Barta's bound for the Heisenberg model on a 16-site fragment of the honeycomb lattice

For 16 spins 1/2, H = Σ Sᵢ·Sⱼ over 17 bonds: 1–5, 2–3, 2–7, 3–8, 4–5, 4–9, 5–10, 6–7, 6–11, 7–12, 8–13, 9–14, 10–11, 10–15, 12–13, 12–16, 14–15. Bound the lowest energy E with total Sᶻ = 0, and the step from E to the lowest energy with Sᶻ = 1.

Bounds are rounded outwards (lower ones down, upper ones up) unless marked “about”. Errors and the step's range come from the printed bounds.

Rotating the sublattice {1,2,4,6,8,10,12,14} by π about z (Marshall) makes every exchange element −1/2, so E ≥ min Hψ/ψ for any ψ > 0 on the 12,870 configurations with 8 spins down. By Lieb–Mattis the ground state has spin (8 − 8)/2 = 0, so E is its energy. If a counts antiparallel bonds, ψ = 1 has Hψ/ψ = 4.25 − a. As a is at most 17 and averages 17×2×8×8/(16×15) = 136/15, −12.75 ≤ E ≤ −4.816.

Take ψ = tᵃ with t = 1.37. Exchanging an antiparallel bond's spins adds −½t^(the change in a) to the diagonal energy. The worst configuration at each a:
a | configurations | down spins of the worst | Hψ/ψ
17 | 2 | {1,2,4,6,8,10,12,14} | −4.25 − ½(9t⁻² + 6t⁻³ + 2t⁻⁴) ≥ −8.099
16 | 2 | {2,5,6,8,9,11,12,15} | −3.75 − ½(2t⁻¹ + 8t⁻² + 4t⁻³ + 2t⁻⁴) ≥ −7.673
15 | 40 | {2,4,5,6,8,10,12,14} | −3.25 − ½(t² + 1 + 2t⁻¹ + 7t⁻² + 3t⁻³ + t⁻⁴) ≥ −8.009
14 | 112 | {1,4,6,7,8,10,12,14} | −2.75 − ½(t³ + 3 + t⁻¹ + 5t⁻² + 3t⁻³ + t⁻⁴) ≥ −7.958
13 | 380 | {1,3,7,9,11,12,13,15} | −2.25 − ½(2t² + 2 + 4t⁻¹ + 5t⁻²) ≥ −7.919
12 | 908 | {2,5,7,8,9,10,12,15} | −1.75 − ½(2t³ + 4 + 2t⁻¹ + 4t⁻²) ≥ −8.117
11 | 1700 | {1,4,6,7,8,12,14,15} | −1.25 − ½(2t³ + t² + 4 + 2t⁻¹ + 2t⁻²) ≥ −8.023
10 | 2196 | {2,4,5,7,8,10,12,15} | −0.75 − ½(2t³ + 3t² + 2 + t⁻¹ + 2t⁻²) ≥ −8.035
9 | 2476 | {1,2,7,9,11,12,13,14} | −0.25 − ½(6t² + 2t + t⁻²) ≥ −7.518
8 | 2228 | {2,4,5,7,10,12,13,15} | 0.25 − ½(2t³ + 6t²) ≥ −7.953
7 | 1496 | {1,3,6,8,9,11,13,14} | 0.75 − ½(3t³ + 4t²) ≥ −6.861
6 | 864 | {3,4,6,8,9,11,13,14} | 1.25 − ½(4t³ + 2t²) ≥ −5.770
5 | 364 | {1…8} | 1.75 − ½(2t⁴ + 3t²) ≥ −4.589
4 | 76 | {2,3,6,7,8,10,11,15} | 2.25 − ½(2t⁴ + 2t²) ≥ −3.150
3 | 20 | {1,2,3,6,7,8,12,13} | 2.75 − ½(3t²) ≥ −0.066
2 | 4 | {2,3,6,7,8,11,12,13} | 3.25 − ½(t³ + t²) ≥ 1.025
1 | 2 | {1,4,5,9,10,11,14,15} | 3.75 − ½(t²) ≥ 2.811
So E ≥ −8.117. Raising t worsens the row a = 12, and lowering it a = 17. Numerically, those values of a hold 17% and 8.0% of the true state's weight.

For comparison, H is the sum of the stars of 1, 2 and 3 bonds around {1,2,4,6,8,10,12,14}, with the minima −(1 + 2)/4, −(2 + 2)/4 and −(3 + 2)/4, so E ≥ −0.75 − 5×1 − 2×1.25 = −8.25.

The eigenvector certifies −7.23695 ≤ E ≤ −7.23694. Barta's and Rayleigh's bounds, each optimized, with parameters counted after symmetry and errors relative to that upper end:
  tᵃ (1 parameter): −8.111 (12%) and −6.864 (5.2%)
  a factor per bond (9 parameters, 0.1 s): −7.853 (8.5%) and −6.980 (3.6%)
  + pairs at distance 2 (20 parameters, 0.3 s): −7.668 (6.0%) and −7.081 (2.2%)
  + all pairs (56 parameters, 2 s): −7.441 (2.8%) and −7.216 (0.29%)
Rayleigh's best t is about 1.635, and at its unrounded value Barta's bound is about −12.1.

With 7 spins down, such functions give [−7.29, −7.051]. So by them alone the singlet–triplet gap lies between −7.29 + 7.216 = −0.074 and −7.051 + 7.441 = 0.39, which doesn't even show its sign. That sector's eigenvector certifies [−7.06942, −7.06941], and the two eigenvectors narrow the difference to [0.16752, 0.16754].